# Completing a square for each off-diagonal term: the π electrons of the molecule C=C(C)Cl with its C1–C2 bond stretched to 2.25 Å

The molecule C₃H₅Cl (SMILES C=C(C)Cl, with its heavy atoms numbered from the left), with its C1–C2 bond stretched from 1.32 to 2.25 Å. We keep 4 electrons in 3 localized RHF/6-31G orbitals, and freeze the other 36. Filled in the mean field: 1 = p(Cl), 2 = π(C1–C2). Empty: 3 = π*(C1–C2). Only the repulsion integrals that round to at least 20 millihartree in size are kept, and the mean field of the others is included in h.

H = Σ h_pq E_pq + ½ Σ (pq|rs) (E_pq E_rs − δ_qr E_ps), where E_pq = a†_p↑ a_q↑ + a†_p↓ a_q↓. It is defined by these rounded integrals, in units of 10 millihartree, with h_pq = h_qp and (pq|rs) = (qp|rs) = (rs|pq). Any others are zero.
h11 = −136, h22 = −104, h33 = −96, h12 = −3, h13 = −2, h23 = 1
(11|11) = 50, (11|22) = 17, (11|33) = 28, (22|22) = 44, (22|33) = 31, (33|33) = 49
(13|13) = 3, (23|23) = 9
(11|13) = 6, (11|23) = −5, (22|13) = −3, (22|23) = 8, (33|12) = 2, (33|13) = −5, (33|23) = −8
(12|23) = −2

Proved bounds are rounded outwards, the gaps between them come from the printed numbers, and a number after “at most” is rounded up. Means, estimates and other approximate numbers below are rounded one at a time, so a list of them can miss its exact total in the last digit, and one that shows as zero may just be small. The bounds and gains that are used to compare choices come from unrounded coefficients, so a proof with rounded ones can differ from them. Choices that are combined are tuned again together, so their gains do not simply add.

The aim is to bound the lowest energy E with two up and two down electrons from below, by using the Cauchy–Schwarz inequality to trade every term that moves electrons for terms that only count them.

## A trial state

H is small enough to diagonalize numerically, so we use the ground state and its energy to choose a short trial state, allowing up to nine configurations and 30 determinants in all. For an upper bound, mix these configurations, where |2↑↓⟩ means a†_1↑ a†_1↓ a†_2↑ a†_3↓ acting on the vacuum, and so on:
φ1 = |220⟩
φ2 = |202⟩
φ3 = |2↑↓⟩ − |2↓↑⟩
φ4 = |022⟩
The determinant |220⟩ has the energy −2·136 − 2·104 + 50 + 44 + 4·17 = −318. By the Slater–Condon rules, the lower triangle of ⟨φi|H + 318|φj⟩ is
φ1: 0
φ2: 9, 59
φ3: −2, −34, 46
φ4: 3, 0, 0, 117
Take ψ = 50 φ1 − 10 φ2 − 5 φ3 − φ4. Then ⟨ψ|H + 318|ψ⟩ = −4533 and ⟨ψ|ψ⟩ = 2651, so E ≤ −318 − 4533/2651 ≤ −319.70.

## The terms to pay for

Write a1 = a_1↑ and b1 = a_1↓, x1 = a1†a1 and y1 = b1†b1 for their occupations, x1′ = 1 − x1, and so on. Let D be the part of H that is diagonal in these occupations. The ground state can be taken even or odd under reversing all spins. Then a term and its mirror image have the same mean, so we add their coefficients, and we average over each determinant and its mirror image. Measured from −318, D has the values
|220⟩ 0, |2↑↓⟩ 14, |↑2↓⟩ 37, |↑↓2⟩ 58, |202⟩ 59, |022⟩ 117

The amplitude of a single hop can depend on the other occupations. Wherever the hop can act, we can rewrite it by using x + x′ = 1 and the fixed numbers of electrons: the x′ add up to 1 and the y′ add up to 1. We choose the form whose pieces will be cheapest, which usually means factors that are rarely 1 in ψ:
a2†a1: −6 + 4 x3 + 4 y3 becomes 2 y1′ + 2 y2′ − 2 y3′
a3†a1: −4 + 12 y1 − 2 x2 − 6 y2 − 10 y3 becomes −22 y1′ − 4 y2′
a3†a2: 2 − 10 x1 − 10 y1 + 16 y2 − 16 y3 becomes −8 y1′ − 34 y2′ − 2 y3′

The rest of H is then Σ t (X + X†), with these terms.

| term | X | t | 2t ⟨X⟩ in ψ |
| --- | --- | --- | --- |
| 1 | a1†b3†b2a2 | −4 | 0.00 |
| 2 | a1†b3†b1a3 | 3 | 0.00 |
| 3 | a2†b3†b2a1 | −4 | 0.00 |
| 4 | a2†b3†b2a3 | 9 | 0.17 |
| 5 | a3†b3†b1a1 | 3 | −0.11 |
| 6 | a3†b3†b2a2 | 9 | −3.39 |
| 7 | y1′a2†a1 | 2 | 0.00 |
| 8 | y2′a2†a1 | 2 | 0.00 |
| 9 | y3′a2†a1 | −2 | 0.00 |
| 10 | y1′a3†a1 | −22 | 0.00 |
| 11 | y2′a3†a1 | −4 | 0.00 |
| 12 | y1′a3†a2 | −8 | 0.00 |
| 13 | y2′a3†a2 | −34 | −1.28 |
| 14 | y3′a3†a2 | −2 | 0.38 |

## Choosing how to factor each term

If X = ±A†B, and α and β are positive with αβ ≥ t², then
α A†A + β B†B + t (X + X†) = (αA ± tB)†(αA ± tB)/α + (β − t²/α) B†B ≥ 0.
So the term can be traded for −α A†A − β B†B, which is diagonal. In a state where these two have the means p and q, the best ratio is α/β = q/p, and the trade costs 2|t| √(pq). We want the factoring with the smallest pq, among those with at most two fermion operators in each factor. To estimate p and q, use ψ, adding 0.001 to the probability of every determinant, without normalizing again, so that none is free.

Term 4, a2†b3†b2a3:
(b3a2)†(b2a3): ⟨x2y3⟩ ≈ 0.014 and ⟨x3y2⟩ ≈ 0.014, which costs about 0.25
−(b2†a2)†(b3†a3): ⟨x2y2′⟩ ≈ 0.0114 and ⟨x3y3′⟩ ≈ 0.0114, which costs about 0.21
(a3†a2)†(b3†b2): ⟨x2x3′⟩ ≈ 0.9555 and ⟨y2y3′⟩ ≈ 0.9555, which costs about 17.20
(b2†b3)†(a2†a3): ⟨y2′y3⟩ ≈ 0.050 and ⟨x2′x3⟩ ≈ 0.050, which costs about 0.90
−(a3†b3)†(a2†b2): ⟨x3′y3⟩ ≈ 0.0114 and ⟨x2′y2⟩ ≈ 0.0114, which costs about 0.21
(a3†b2†)†(a2†b3†): ⟨x3′y2′⟩ ≈ 0.0104 and ⟨x2′y3′⟩ ≈ 0.0104, which costs about 0.19
Take (a3†b2†)†(a2†b3†).

Term 6, a3†b3†b2a2:
(b3a3)†(b2a2): ⟨x3y3⟩ ≈ 0.042 and ⟨x2y2⟩ ≈ 0.947, which costs about 3.59
−(b2†a3)†(b3†a2): ⟨x3y2′⟩ ≈ 0.0397 and ⟨x2y3′⟩ ≈ 0.9450, which costs about 3.49
(a2†a3)†(b3†b2): ⟨x2′x3⟩ ≈ 0.0502 and ⟨y2y3′⟩ ≈ 0.9555, which costs about 3.94
(b2†b3)†(a3†a2): ⟨y2′y3⟩ ≈ 0.0502 and ⟨x2x3′⟩ ≈ 0.9555, which costs about 3.94
−(a2†b3)†(a3†b2): ⟨x2′y3⟩ ≈ 0.0397 and ⟨x3′y2⟩ ≈ 0.9450, which costs about 3.49
(a2†b2†)†(a3†b3†): ⟨x2′y2′⟩ ≈ 0.0387 and ⟨x3′y3′⟩ ≈ 0.9440, which costs about 3.44
Take (a2†b2†)†(a3†b3†).

Term 13, y2′a3†a2:
(b2†a3)†(b2†a2): ⟨x3y2′⟩ ≈ 0.0397 and ⟨x2y2′⟩ ≈ 0.0114, which costs about 1.45
−(a2†b2†)†(a3†b2†): ⟨x2′y2′⟩ ≈ 0.03872 and ⟨x3′y2′⟩ ≈ 0.01043, which costs about 1.37
(y2′)†(a3†a2): ⟨y2′⟩ ≈ 0.0502 and ⟨x2x3′⟩ ≈ 0.9555, which costs about 14.89
(a2†a3)†(y2′): ⟨x2′x3⟩ ≈ 0.0502 and ⟨y2′⟩ ≈ 0.0502, which costs about 3.41
Take −(a2†b2†)†(a3†b2†).

Term 14, y3′a3†a2:
(b3†a3)†(b3†a2): ⟨x3y3′⟩ ≈ 0.0114 and ⟨x2y3′⟩ ≈ 0.9450, which costs about 0.42
−(a2†b3†)†(a3†b3†): ⟨x2′y3′⟩ ≈ 0.0104 and ⟨x3′y3′⟩ ≈ 0.9440, which costs about 0.40
(y3′)†(a3†a2): ⟨y3′⟩ ≈ 0.955 and ⟨x2x3′⟩ ≈ 0.955, which costs about 3.82
(a2†a3)†(y3′): ⟨x2′x3⟩ ≈ 0.0502 and ⟨y3′⟩ ≈ 0.9555, which costs about 0.88
Take −(a2†b3†)†(a3†b3†).

## Balancing the squares

Factor the other terms by the same rule. The bound will be the lowest value of what is left of D, so no determinant may be lowered too far. Each proof is tuned with a small margin for rounding and a slight preference for small α and β, which can lower its bound a little. With the ratios that suit ψ, |2↑↓⟩ would be left at about −38.8. Shifting the ratios numerically, to make the lowest value as high as possible, gives these.

| term | t | X | α A†A | β B†B | slack in ψ |
| --- | --- | --- | --- | --- | --- |
| 1 | −4 | (a2†b2†)†(a1†b3†) | 0.46 x2′y2′ | 35 x1′y3′ | 0.02 |
| 2 | 3 | (a3†b1†)†(a1†b3†) | 3 x3′y1′ | 3 x1′y3′ | 0.00 |
| 3 | −4 | (a1†b2†)†(a2†b3†) | 52 x1′y2′ | 0.31 x2′y3′ | 0.00 |
| 4 | 9 | (a3†b2†)†(a2†b3†) | 9 x3′y2′ | 9 x2′y3′ | 0.34 |
| 5 | 3 | (a1†b1†)†(a3†b3†) | 79 x1′y1′ | 0.12 x3′y3′ | 0.03 |
| 6 | 9 | (a2†b2†)†(a3†b3†) | 14.2 x2′y2′ | 5.71 x3′y3′ | 2.53 |
| 7 | 2 | −(a1†b1†)†(a2†b1†) | 3.85 x1′y1′ | 1.04 x2′y1′ | 0.00 |
| 8 | 2 | −(a1†b2†)†(a2†b2†) | 17 x1′y2′ | 0.24 x2′y2′ | 0.01 |
| 9 | −2 | −(a1†b3†)†(a2†b3†) | 27 x1′y3′ | 0.15 x2′y3′ | 0.00 |
| 10 | −22 | −(a1†b1†)†(a3†b1†) | 40.9 x1′y1′ | 11.84 x3′y1′ | 0.02 |
| 11 | −4 | −(a1†b2†)†(a3†b2†) | 52 x1′y2′ | 0.31 x3′y2′ | 0.00 |
| 12 | −8 | −(a2†b1†)†(a3†b1†) | 7.73 x2′y1′ | 8.28 x3′y1′ | 0.00 |
| 13 | −34 | −(a2†b2†)†(a3†b2†) | 51.5 x2′y2′ | 22.45 x3′y2′ | 0.87 |
| 14 | −2 | −(a2†b3†)†(a3†b3†) | 2.09 x2′y3′ | 1.92 x3′y3′ | 2.21 |

What is left of D is
|220⟩ −7.75, |2↑↓⟩ −7.655, |↑2↓⟩ −7.06, |↑↓2⟩ −6.885, |202⟩ −7.4, |022⟩ −6.75
Its lowest value gives E ≥ −318 − 7.75 = −325.75. That is at most 6.05 below the upper bound. The slacks in the table account for 6.03, and determinants that are left above the lowest for 0.02.

## Looking for better squares

No ratios can do much better with these squares, because they can't rule out a mixture of determinants with about these probabilities, each including its mirror image, in which the terms lower the energy by as much as the squares allow:
|220⟩ 0.311, |2↑↓⟩ 0.560, |↑2↓⟩ 0.0030, |↑↓2⟩ 0.0032, |202⟩ 0.122, |022⟩ 0.00044
These are rounded, and any under 0.000001 are left out, so they may not add up to exactly 1.

A new square can help only if it rules that mixture out.
- Another factoring can help only if its pq is smaller for the mixture.
- Putting 1 = a†a + aa† between A† and B, for any spin orbital, gives factors with one more fermion operator, which lower fewer determinants.
- A square of two products lets its term lower the energy, whatever its sign in ψ. If the term doesn't really lower the energy, add a third product that cancels the other two on ψ. Its cross terms change other terms' coefficients.

For each term, we scan all the other factorings, and all the ways to insert 1 just once in its present factoring, to find which cost least for the mixture. We also scan the terms' factors for a third product that cancels well. The candidates are the most promising few of each kind, judged by their costs and by the terms' signs in ψ.

With the best unrounded ratios, the squares so far give about −325.64. Here are the candidates that the scan picks, with costs from the unrounded probabilities, and each with the rise from that when all the ratios are balanced again (computed, not proved).
1. Square a1†b2† − a2†b3† − 0.5 a2†b2† for term 3. That term's full cost for the mixture is 0.17, and it contributes 0.00 in ψ. Rise: 0.00.
2. Square a3†b2† + a2†b3† + a2†b2† for term 4. That term's full cost for the mixture is 5.04, and it contributes 0.17 in ψ. Rise: 4.06.
3. Factor some of term 7 as (b1†a2)†(b1†a1). Its cost for the mixture goes from 0.00 to 0.01. Rise: 0.00.
4. Square a2†b2† + a3†b2† + a2†b3† for term 13. That term's full cost for the mixture is 12.56, and it contributes −1.28 in ψ. Rise: 4.06.
5. Factor some of term 14 as (b3†a3)†(b3†a2). Its cost for the mixture goes from 1.18 to 1.19. Rise: 0.00.
We add them in turn, largest rise first, and keep up to four that each gain more than 0.03 plus 6% of the gap to the upper bound, both alone and on top of those already kept. If together they close less than 15% of that gap, we keep none.
Take candidate 2, for a bound of about −321.58.

We scan again, and try five candidates, but none raises the bound by as much as 0.01 (computed, not proved).

## The improved proof

With |A|² = A†A, subtract
9|a3†b2† + a2†b3† + a2†b2†|², which takes 9 x3′y2′ + 9 x2′y3′ + 9 x2′y2′ from D
That leaves t = 0 for term 4 and t = −16 for term 13.

| term | t | X | α A†A | β B†B | slack in ψ |
| --- | --- | --- | --- | --- | --- |
| 1 | −4 | (a2†b2†)†(a1†b3†) | 0.56 x2′y2′ | 29 x1′y3′ | 0.02 |
| 2 | 3 | (a3†b1†)†(a1†b3†) | 3 x3′y1′ | 3 x1′y3′ | 0.00 |
| 3 | −4 | (a1†b2†)†(a2†b3†) | 47 x1′y2′ | 0.35 x2′y3′ | 0.00 |
| 5 | 3 | (a1†b1†)†(a3†b3†) | 91 x1′y1′ | 0.1 x3′y3′ | 0.02 |
| 6 | 9 | (a2†b2†)†(a3†b3†) | 30.2 x2′y2′ | 2.69 x3′y3′ | 0.28 |
| 7 | 2 | −(a1†b1†)†(a2†b1†) | 2.13 x1′y1′ | 1.88 x2′y1′ | 0.00 |
| 8 | 2 | −(a1†b2†)†(a2†b2†) | 16 x1′y2′ | 0.25 x2′y2′ | 0.01 |
| 9 | −2 | −(a1†b3†)†(a2†b3†) | 20 x1′y3′ | 0.2 x2′y3′ | 0.00 |
| 10 | −22 | −(a1†b1†)†(a3†b1†) | 26.9 x1′y1′ | 18 x3′y1′ | 0.01 |
| 11 | −4 | −(a1†b2†)†(a3†b2†) | 47 x1′y2′ | 0.35 x3′y2′ | 0.00 |
| 12 | −8 | −(a2†b1†)†(a3†b1†) | 9.2 x2′y1′ | 6.96 x3′y1′ | 0.00 |
| 13 | −16 | −(a2†b2†)†(a3†b2†) | 22.3 x2′y2′ | 11.48 x3′y2′ | 0.35 |
| 14 | −2 | −(a2†b3†)†(a3†b3†) | 4.81 x2′y3′ | 0.84 x3′y3′ | 1.21 |

What is left of D is
|220⟩ −3.63, |2↑↓⟩ −3.595, |↑2↓⟩ −2.98, |↑↓2⟩ −2.54, |202⟩ −3.31, |022⟩ −3.03
Its lowest value gives E ≥ −318 − 3.63 = −321.63. That is at most 1.93 below the upper bound. The slacks in the table account for 1.90, the squares of three products for 0.00, and determinants that are left above the lowest for 0.01. Rounding accounts for the remaining 0.02.

## Result

So −321.63 ≤ E ≤ −319.70 is proved for this Hamiltonian. The window is 1.93 wide (about 19 millihartree), against the 1.7 by which the upper bound lies below the lowest determinant. Diagonalizing in floating point gives E ≈ −319.72, which isn't part of the proof.

# The same method for the π electrons of the molecule C=C(C)Cl with its C1–C2 bond stretched to 2.70 Å

The molecule C₃H₅Cl (SMILES C=C(C)Cl, with its heavy atoms numbered from the left), with its C1–C2 bond stretched from 1.32 to 2.70 Å. We keep 4 electrons in 3 localized RHF/6-31G orbitals, and freeze the other 36. Filled in the mean field: 1 = p(Cl), 2 = p(C1). Empty: 3 = p(C2).

H = Σ h_pq E_pq + ½ Σ (pq|rs) (E_pq E_rs − δ_qr E_ps), where E_pq = a†_p↑ a_q↑ + a†_p↓ a_q↓. It is defined by these rounded integrals, in units of 10 millihartree, with h_pq = h_qp and (pq|rs) = (qp|rs) = (rs|pq). Any others are zero.
h11 = −129, h22 = −107, h33 = −85, h13 = 3, h23 = 1
(11|11) = 50, (11|22) = 14, (11|33) = 30, (22|22) = 53, (22|33) = 19, (33|33) = 57
(13|13) = 4, (23|23) = 1
(11|13) = −6, (11|23) = 2, (22|13) = 2, (22|23) = −4, (33|12) = 1, (33|13) = 7, (33|23) = 4
(13|23) = 1

The aim is to bound the lowest energy E with two up and two down electrons from below, by using the Cauchy–Schwarz inequality to trade every term that moves electrons for terms that only count them.

## A trial state

H is small enough to diagonalize numerically, so we use the ground state and its energy to choose a short trial state, allowing up to nine configurations and 30 determinants in all. For an upper bound, mix these configurations, where |2↑↓⟩ means a†_1↑ a†_1↓ a†_2↑ a†_3↓ acting on the vacuum, and so on:
φ1 = |220⟩
φ2 = |022⟩
φ3 = |2↑↓⟩ − |2↓↑⟩
The determinant |220⟩ has the energy −2·129 − 2·107 + 50 + 53 + 4·14 = −313. By the Slater–Condon rules, the lower triangle of ⟨φi|H + 313|φj⟩ is
φ1: 0
φ2: 4, 113
φ3: 2, 0, 34
Take ψ = 50 φ1 − 2 φ2 − 3 φ3. Then ⟨ψ|H + 313|ψ⟩ = −642 and ⟨ψ|ψ⟩ = 2522, so E ≤ −313 − 642/2522 ≤ −313.25.

## The terms to pay for

The ground state can be taken even or odd under reversing all spins. Then a term and its mirror image have the same mean, so we add their coefficients, and we average over each determinant and its mirror image. Measured from −313, D has the values
|220⟩ 0, |2↑↓⟩ 16, |↑2↓⟩ 33, |↑↓2⟩ 71, |202⟩ 104, |022⟩ 113

The amplitude of a single hop can depend on the other occupations. Wherever the hop can act, we can rewrite it by using x + x′ = 1 and the fixed numbers of electrons: the x′ add up to 1 and the y′ add up to 1. We choose the form whose pieces will be cheapest, which usually means factors that are rarely 1 in ψ:
a2†a1: 2 y3 becomes 2 y1′ + 2 y2′
a3†a1: 6 − 12 y1 + 4 x2 + 4 y2 + 14 y3 becomes 28 y1′ + 12 y2′ + 2 y3′
a3†a2: 2 + 4 x1 + 4 y1 − 8 y2 + 8 y3 becomes 6 y1′ + 18 y2′ + 2 y3′

The rest of H is then Σ t (X + X†), with these terms.

| term | X | t | 2t ⟨X⟩ in ψ |
| --- | --- | --- | --- |
| 1 | a1†b3†b1a3 | 4 | 0.00 |
| 2 | a2†b3†b1a3 | 2 | 0.00 |
| 3 | a2†b3†b2a3 | 1 | 0.01 |
| 4 | a3†b3†b1a1 | 4 | −0.32 |
| 5 | a3†b3†b1a2 | 2 | 0.00 |
| 6 | a3†b3†b2a2 | 1 | 0.00 |
| 7 | y1′a2†a1 | 2 | 0.00 |
| 8 | y2′a2†a1 | 2 | 0.00 |
| 9 | y1′a3†a1 | 28 | 0.00 |
| 10 | y2′a3†a1 | 12 | 0.00 |
| 11 | y3′a3†a1 | 2 | 0.00 |
| 12 | y1′a3†a2 | 6 | 0.00 |
| 13 | y2′a3†a2 | 18 | 0.00 |
| 14 | y3′a3†a2 | 2 | −0.24 |

## Choosing how to factor each term

Term 4, a3†b3†b1a1:
(b3a3)†(b1a1): ⟨x3y3⟩ ≈ 0.0056 and ⟨x1y1⟩ ≈ 1.0024, which costs about 0.60
−(b1†a3)†(b3†a1): ⟨x3y1′⟩ ≈ 0.0036 and ⟨x1y3′⟩ ≈ 0.9968, which costs about 0.48
(a1†a3)†(b3†b1): ⟨x1′x3⟩ ≈ 0.0046 and ⟨y1y3′⟩ ≈ 0.9978, which costs about 0.54
(b1†b3)†(a3†a1): ⟨y1′y3⟩ ≈ 0.0046 and ⟨x1x3′⟩ ≈ 0.9978, which costs about 0.54
−(a1†b3)†(a3†b1): ⟨x1′y3⟩ ≈ 0.0036 and ⟨x3′y1⟩ ≈ 0.9968, which costs about 0.48
(a1†b1†)†(a3†b3†): ⟨x1′y1′⟩ ≈ 0.0026 and ⟨x3′y3′⟩ ≈ 0.9923, which costs about 0.41
Take (a1†b1†)†(a3†b3†).

Term 5, a3†b3†b1a2:
(b3a3)†(b1a2): ⟨x3y3⟩ ≈ 0.0056 and ⟨x2y1⟩ ≈ 0.9988, which costs about 0.30
−(b1†a3)†(b3†a2): ⟨x3y1′⟩ ≈ 0.0036 and ⟨x2y3′⟩ ≈ 0.9933, which costs about 0.24
(a2†a3)†(b3†b1): ⟨x2′x3⟩ ≈ 0.0066 and ⟨y1y3′⟩ ≈ 0.9978, which costs about 0.32
(b1†b3)†(a3†a2): ⟨y1′y3⟩ ≈ 0.0046 and ⟨x2x3′⟩ ≈ 0.9978, which costs about 0.27
−(a2†b3)†(a3†b1): ⟨x2′y3⟩ ≈ 0.002 and ⟨x3′y1⟩ ≈ 0.997, which costs about 0.18
(a2†b1†)†(a3†b3†): ⟨x2′y1′⟩ ≈ 0.001 and ⟨x3′y3′⟩ ≈ 0.992, which costs about 0.13
Take (a2†b1†)†(a3†b3†).

Term 9, y1′a3†a1:
(b1†a3)†(b1†a1): ⟨x3y1′⟩ ≈ 0.0036 and ⟨x1y1′⟩ ≈ 0.0020, which costs about 0.15
−(a1†b1†)†(a3†b1†): ⟨x1′y1′⟩ ≈ 0.0026 and ⟨x3′y1′⟩ ≈ 0.0010, which costs about 0.09
(y1′)†(a3†a1): ⟨y1′⟩ ≈ 0.0046 and ⟨x1x3′⟩ ≈ 0.9978, which costs about 3.79
(a1†a3)†(y1′): ⟨x1′x3⟩ ≈ 0.0046 and ⟨y1′⟩ ≈ 0.0046, which costs about 0.26
Take −(a1†b1†)†(a3†b1†).

Term 14, y3′a3†a2:
(b3†a3)†(b3†a2): ⟨x3y3′⟩ ≈ 0.0056 and ⟨x2y3′⟩ ≈ 0.9933, which costs about 0.30
−(a2†b3†)†(a3†b3†): ⟨x2′y3′⟩ ≈ 0.0046 and ⟨x3′y3′⟩ ≈ 0.9923, which costs about 0.27
(y3′)†(a3†a2): ⟨y3′⟩ ≈ 0.998 and ⟨x2x3′⟩ ≈ 0.998, which costs about 3.99
(a2†a3)†(y3′): ⟨x2′x3⟩ ≈ 0.0066 and ⟨y3′⟩ ≈ 0.9978, which costs about 0.32
Take −(a2†b3†)†(a3†b3†).

## Balancing the squares

Factor the other terms by the same rule. With the ratios that suit ψ, |↑2↓⟩ would be left at about −30.2. Shifting the ratios numerically, to make the lowest value as high as possible, gives these.

| term | t | X | α A†A | β B†B | slack in ψ |
| --- | --- | --- | --- | --- | --- |
| 1 | 4 | (a3†b1†)†(a1†b3†) | 4 x3′y1′ | 4 x1′y3′ | 0.00 |
| 2 | 2 | (a3†b1†)†(a2†b3†) | 2.91 x3′y1′ | 1.38 x2′y3′ | 0.00 |
| 3 | 1 | (a3†b2†)†(a2†b3†) | x3′y2′ | x2′y3′ | 0.01 |
| 4 | 4 | (a1†b1†)†(a3†b3†) | 77 x1′y1′ | 0.21 x3′y3′ | 0.01 |
| 5 | 2 | (a2†b1†)†(a3†b3†) | 77 x2′y1′ | 0.06 x3′y3′ | 0.06 |
| 6 | 1 | (a2†b2†)†(a3†b3†) | 38 x2′y2′ | 0.03 x3′y3′ | 0.03 |
| 7 | 2 | −(a1†b1†)†(a2†b1†) | x1′y1′ | 4.02 x2′y1′ | 0.00 |
| 8 | 2 | −(a1†b2†)†(a2†b2†) | 2.04 x1′y2′ | 1.97 x2′y2′ | 0.00 |
| 9 | 28 | −(a1†b1†)†(a3†b1†) | 34.8 x1′y1′ | 22.53 x3′y1′ | 0.06 |
| 10 | 12 | −(a1†b2†)†(a3†b2†) | 43.7 x1′y2′ | 3.3 x3′y2′ | 0.01 |
| 11 | 2 | −(a1†b3†)†(a3†b3†) | 31 x1′y3′ | 0.13 x3′y3′ | 0.13 |
| 12 | 6 | −(a2†b1†)†(a3†b1†) | 15 x2′y1′ | 2.4 x3′y1′ | 0.00 |
| 13 | 18 | −(a2†b2†)†(a3†b2†) | 64.1 x2′y2′ | 5.06 x3′y2′ | 0.02 |
| 14 | 2 | −(a2†b3†)†(a3†b3†) | 21 x2′y3′ | 0.2 x3′y3′ | 0.04 |

What is left of D is
|220⟩ −0.63, |2↑↓⟩ −0.37, |↑2↓⟩ −0.42, |↑↓2⟩ 0.12, |202⟩ −0.07, |022⟩ 0.2
Its lowest value gives E ≥ −313 − 0.63 = −313.63. That is at most 0.38 below the upper bound. The slacks in the table account for 0.37, and determinants that are left above the lowest for 0.00. Rounding accounts for the remaining 0.01.

## Looking for better squares

No ratios can do much better with these squares, because they can't rule out a mixture of determinants with about these probabilities, each including its mirror image, in which the terms lower the energy by as much as the squares allow:
|220⟩ 0.971, |2↑↓⟩ 0.017, |↑2↓⟩ 0.0079, |↑↓2⟩ 0.0013, |202⟩ 0.00066, |022⟩ 0.0026
These are rounded, and any under 0.000001 are left out, so they may not add up to exactly 1.

With the best unrounded ratios, the squares so far give about −313.60. Here are the candidates that the scan picks, with costs from the unrounded probabilities, and each with the rise from that when all the ratios are balanced again (computed, not proved).
1. Factor some of term 2 as (b1†b3)†(a2†a3). Its cost for the mixture goes from 0.02 to 0.03. Rise: 0.00.
2. Factor some of term 3 as (b2†b3)†(a2†a3). Its cost for the mixture goes from 0.02 to 0.02. Rise: 0.00.
3. Square a1†b1† − a3†b1† + 0.04 a3†b3† for term 9. That term's full cost for the mixture is 0.18, and it contributes 0.00 in ψ. Rise: 0.16.
4. Square a1†b2† − a3†b2† + 0.06 a3†b3† for term 10. That term's full cost for the mixture is 0.06, and it contributes 0.00 in ψ. Rise: 0.06.
5. Square a2†b2† − a3†b2† + a2†b3† for term 13. That term's full cost for the mixture is 0.08, and it contributes 0.00 in ψ. Rise: 0.00.
Take candidate 3, for a bound of about −313.44.

What can't be ruled out now is a mixture of determinants with about these probabilities, each including its mirror image, in which the terms lower the energy by as much as the squares allow:
|220⟩ 0.978, |2↑↓⟩ 0.016, |↑2↓⟩ 0.0030, |↑↓2⟩ 0.0011, |202⟩ 0.00065, |022⟩ 0.0011
These are rounded, and any under 0.000001 are left out, so they may not add up to exactly 1.

With the best unrounded ratios, the squares so far give about −313.44. Here are the candidates that the scan picks, with costs from the unrounded probabilities, and each with the rise from that when all the ratios are balanced again (computed, not proved).
1. Factor some of term 3 as −(b2†a2)†(b3†a3). Its cost for the mixture goes from 0.02 to 0.02. Rise: 0.00.
2. Square a3†b2† + a2†b3† − 0.12 a3†b3† for term 3. That term's full cost for the mixture is 0.02, and it contributes 0.01 in ψ. Rise: 0.03.
3. Factor some of term 7 as (b1†a2)†(b1†a1). Its cost for the mixture goes from 0.00 to 0.01. Rise: 0.00.
4. Square a1†b2† − a3†b2† + 0.06 a3†b3† for term 10. That term's full cost for the mixture is 0.05, and it contributes 0.00 in ψ. Rise: 0.05.
5. Square a2†b2† − a3†b2† + a2†b3† for term 13. That term's full cost for the mixture is 0.08, and it contributes 0.00 in ψ. Rise: 0.00.
Take candidate 4, for a bound of about −313.39.

We allow only two rounds, so we stop here.

## The improved proof

With |A|² = A†A, subtract
28|a1†b1† − a3†b1† + 0.04 a3†b3†|², which takes 28 x1′y1′ + 28 x3′y1′ + 0.0448 x3′y3′ from D
12|a1†b2† − a3†b2† + 0.06 a3†b3†|², which takes 12 x1′y2′ + 12 x3′y2′ + 0.0432 x3′y3′ from D
That leaves t = 2.88 for term 4, t = 1.28 for term 5, t = 0 for term 9, t = 0 for term 10, t = 0.88 for term 11 and t = 1.28 for term 14.

| term | t | X | α A†A | β B†B | slack in ψ |
| --- | --- | --- | --- | --- | --- |
| 1 | 4 | (a3†b1†)†(a1†b3†) | 4 x3′y1′ | 4 x1′y3′ | 0.00 |
| 2 | 2 | (a3†b1†)†(a2†b3†) | 5.2 x3′y1′ | 0.77 x2′y3′ | 0.00 |
| 3 | 1 | (a3†b2†)†(a2†b3†) | x3′y2′ | x2′y3′ | 0.01 |
| 4 | 2.88 | (a1†b1†)†(a3†b3†) | 84 x1′y1′ | 0.1 x3′y3′ | 0.00 |
| 5 | 1.28 | (a2†b1†)†(a3†b3†) | 102 x2′y1′ | 0.02 x3′y3′ | 0.02 |
| 6 | 1 | (a2†b2†)†(a3†b3†) | 37 x2′y2′ | 0.03 x3′y3′ | 0.03 |
| 7 | 2 | −(a1†b1†)†(a2†b1†) | 0.75 x1′y1′ | 5.4 x2′y1′ | 0.00 |
| 8 | 2 | −(a1†b2†)†(a2†b2†) | 4.3 x1′y2′ | 0.94 x2′y2′ | 0.00 |
| 11 | 0.88 | −(a1†b3†)†(a3†b3†) | 23 x1′y3′ | 0.04 x3′y3′ | 0.04 |
| 12 | 6 | −(a2†b1†)†(a3†b1†) | 18 x2′y1′ | 2 x3′y1′ | 0.00 |
| 13 | 18 | −(a2†b2†)†(a3†b2†) | 65.9 x2′y2′ | 4.92 x3′y2′ | 0.02 |
| 14 | 1.28 | −(a2†b3†)†(a3†b3†) | 13 x2′y3′ | 0.13 x3′y3′ | 0.02 |

What is left of D is
|220⟩ −0.408, |2↑↓⟩ −0.345, |↑2↓⟩ −0.1, |↑↓2⟩ 0.15, |202⟩ 0.16, |022⟩ 0.25
Its lowest value gives E ≥ −313 − 0.408 = −313.408. That is at most 0.16 below the upper bound. The slacks in the table account for 0.14, the squares of three products for 0.00, and determinants that are left above the lowest for 0.00. Rounding accounts for the remaining 0.02.

## Result

So, rounding outwards, −313.41 ≤ E ≤ −313.25 is proved for this Hamiltonian. The window is 0.16 wide (about 1.6 millihartree), against the 0.25 by which the upper bound lies below the lowest determinant. Diagonalizing in floating point gives E ≈ −313.28, which isn't part of the proof.